A rank-one comparison for the transverse-field Ising model on a graph of six sites and six bonds

Each site has a spin ½ with Pauli matrices X, Y, Z, and a string is a product of these. Enclose the lowest eigenvalue E₀ of
  (a) H = Z₁Z₂ + Z₂Z₃ + Z₂Z₄ + 2Z₄Z₅ + 2Z₄Z₆ + 2Z₅Z₆ − 5X₁ − 5X₂ − 5X₃ − 6X₄ − 6X₅ − 6X₆
  (b) H = 2Z₁Z₂ + 2Z₂Z₃ − Z₂Z₄ + Z₄Z₅ + Z₄Z₆ + 2Z₅Z₆ − 4X₁ − 5X₂ − 4X₃ − 4X₄ − 5X₅ − 5X₆
  (c) H = Z₁Z₂ + Z₂Z₃ + Z₂Z₄ + Z₄Z₅ + Z₄Z₆ + Z₅Z₆ − 3X₁ − 3X₂ − 3X₃ − 3X₄ − 3X₅ − 3X₆

Bounds, including intermediate ones, are rounded outwards (lower ones down, upper ones up). Percentages come from the rounded numbers as printed.

(a) Write H = T + V, with T the field. Flipping all spins changes neither. In the Z basis and in binary order from all up, with the first spin kept up, V = 9, 1, 1, 1, −1, −1, −1, 7, 7, −1, −1, −1, −3, −3, −3, 5, 3, −5, −5, −5, −3, −3, −3, 5, 5, −3, −3, −3, −1, −1, −1, 7. Adding the two minima gives E₀ ≥ −33 − 5 = −38.

By Perron–Frobenius the ground state is even under that flip, and an even excitation of T's ground state φ reverses at least two X's. In the even sector, T's lowest level is −33 and its next is Δ = 2(5 + 5) = 20 higher, so there T ≥ −13 − 20|φ⟩⟨φ|. With D = V + 20.65, this gives H + 33.65 ≥ D − Δ|φ⟩⟨φ|. As D is positive, the right side is nonnegative just when ⟨φ|D⁻¹|φ⟩ ≤ 1/Δ, and φ weights all configurations equally. Counting equal values of V together, 32⟨φ|D⁻¹|φ⟩ is
  3/15.65 + 9/17.65 + 9/19.65 + 3/21.65 + 1/23.65 + 3/25.65 + 3/27.65 + 1/29.65 ≤ 1.5997 ≤ 32/20,
which proves E₀ ≥ −33.65.

For an upper bound, take these blocks side by side (unnormalized, with Z = 1 on ↑):
  |↑↑↑⟩ + |↑↑↓⟩ + |↑↓↑⟩ + |↑↓↓⟩ + |↓↑↑⟩ + |↓↑↓⟩ + |↓↓↑⟩ + |↓↓↓⟩ on sites 1, 2 and 3, with ⟨X₁⟩ = ⟨X₂⟩ = ⟨X₃⟩ = 1, ⟨Z₂⟩ = ⟨Z₁Z₂⟩ = ⟨Z₂Z₃⟩ = 0
  3|↑↑↑⟩ + 4|↑↑↓⟩ + 4|↑↓↑⟩ + 4|↑↓↓⟩ + 4|↓↑↑⟩ + 4|↓↑↓⟩ + 4|↓↓↑⟩ + 3|↓↓↓⟩ on sites 4, 5 and 6, with ⟨X₄⟩ = ⟨X₅⟩ = ⟨X₆⟩ = 56/57, ⟨Z₄⟩ = 0, ⟨Z₄Z₅⟩ = ⟨Z₄Z₆⟩ = ⟨Z₅Z₆⟩ = −7/57
A term's mean is the product of its parts' means in the blocks. This gives ⟨H⟩ = 2·(−7/57) + 2·(−7/57) + 2·(−7/57) − 5 − 5 − 5 − 6·(56/57) − 6·(56/57) − 6·(56/57) = −635/19 ≤ −33.4210.

Hence −33.65 ≤ E₀ ≤ −33.4210, a gap of 54% of the trial energy's depth below the lowest level of the field alone (at −33). Numerically (uncertified) E₀ ≈ −33.5689, so the upper bound has 65% of the slack.

(b) Now V = 7, 1, 1, 3, 5, 3, 3, 9, 3, −3, −3, −1, 1, −1, −1, 5, 1, −5, −5, −3, −5, −7, −7, −1, 5, −1, −1, 1, −1, −3, −3, 3. Adding the two minima gives E₀ ≥ −27 − 7 = −34.

In the even sector, T's lowest level is −27 and its next is Δ = 2(4 + 4) = 16 higher, so there T ≥ −11 − 16|φ⟩⟨φ|. With D = V + 16.92, this gives H + 27.92 ≥ D − Δ|φ⟩⟨φ|. Then 32⟨φ|D⁻¹|φ⟩ is
  2/9.92 + 3/11.92 + 5/13.92 + 7/15.92 + 5/17.92 + 5/19.92 + 3/21.92 + 1/23.92 + 1/25.92 ≤ 1.9995 ≤ 32/16,
which proves E₀ ≥ −27.92.

For an upper bound, take these blocks side by side:
  3|↑↑↑⟩ + 4|↑↑↓⟩ + 5|↑↓↑⟩ + 4|↑↓↓⟩ + 4|↓↑↑⟩ + 5|↓↑↓⟩ + 4|↓↓↑⟩ + 3|↓↓↓⟩ on sites 1, 2 and 3, with ⟨X₁⟩ = ⟨X₃⟩ = 32/33, ⟨X₂⟩ = 31/33, ⟨Z₂⟩ = 0, ⟨Z₁Z₂⟩ = ⟨Z₂Z₃⟩ = −8/33
  3|↑↑↑⟩ + 4|↑↑↓⟩ + 4|↑↓↑⟩ + 4|↑↓↓⟩ + 4|↓↑↑⟩ + 4|↓↑↓⟩ + 4|↓↓↑⟩ + 3|↓↓↓⟩ on sites 4, 5 and 6, with ⟨X₄⟩ = ⟨X₅⟩ = ⟨X₆⟩ = 56/57, ⟨Z₄⟩ = 0, ⟨Z₄Z₅⟩ = ⟨Z₄Z₆⟩ = ⟨Z₅Z₆⟩ = −7/57
This gives ⟨H⟩ = 2·(−8/33) + 2·(−8/33) − 7/57 − 7/57 + 2·(−7/57) − 4·(32/33) − 5·(31/33) − 4·(32/33) − 4·(56/57) − 5·(56/57) − 5·(56/57) = −5783/209 ≤ −27.6698.

Hence −27.92 ≤ E₀ ≤ −27.6698, a gap of 37% of the trial energy's depth below the lowest level of the field alone (at −27). Numerically E₀ ≈ −27.7824, so the lower bound has 55% of the slack.

(c) Now V = 6, 2, 2, 2, 0, 0, 0, 4, 4, 0, 0, 0, −2, −2, −2, 2, 0, −4, −4, −4, −2, −2, −2, 2, 2, −2, −2, −2, 0, 0, 0, 4. Adding the two minima gives E₀ ≥ −18 − 4 = −22.

In the even sector, T's lowest level is −18 and its next is Δ = 2(3 + 3) = 12 higher, so there T ≥ −6 − 12|φ⟩⟨φ|. With D = V + 12.48, this gives H + 18.48 ≥ D − Δ|φ⟩⟨φ|. Then 32⟨φ|D⁻¹|φ⟩ is
  3/8.48 + 9/10.48 + 10/12.48 + 6/14.48 + 3/16.48 + 1/18.48 ≤ 2.6644 ≤ 32/12,
which proves E₀ ≥ −18.48.

For an upper bound, take these blocks side by side:
  4|↑↑↑⟩ + 5|↑↑↓⟩ + 6|↑↓↑⟩ + 5|↑↓↓⟩ + 5|↓↑↑⟩ + 6|↓↑↓⟩ + 5|↓↓↑⟩ + 4|↓↓↓⟩ on sites 1, 2 and 3, with ⟨X₁⟩ = ⟨X₃⟩ = 50/51, ⟨X₂⟩ = 49/51, ⟨Z₂⟩ = 0, ⟨Z₁Z₂⟩ = ⟨Z₂Z₃⟩ = −10/51
  3|↑↑↑⟩ + 4|↑↑↓⟩ + 4|↑↓↑⟩ + 4|↑↓↓⟩ + 4|↓↑↑⟩ + 4|↓↑↓⟩ + 4|↓↓↑⟩ + 3|↓↓↓⟩ on sites 4, 5 and 6, with ⟨X₄⟩ = ⟨X₅⟩ = ⟨X₆⟩ = 56/57, ⟨Z₄⟩ = 0, ⟨Z₄Z₅⟩ = ⟨Z₄Z₆⟩ = ⟨Z₅Z₆⟩ = −7/57
This gives ⟨H⟩ = −10/51 − 10/51 − 7/57 − 7/57 − 7/57 − 3·(50/51) − 3·(49/51) − 3·(50/51) − 3·(56/57) − 3·(56/57) − 3·(56/57) ≤ −18.3673.

Hence −18.48 ≤ E₀ ≤ −18.3673, a gap of 31% of the trial energy's depth below the lowest level of the field alone (at −18). Numerically E₀ ≈ −18.4644, so the upper bound has 86% of the slack.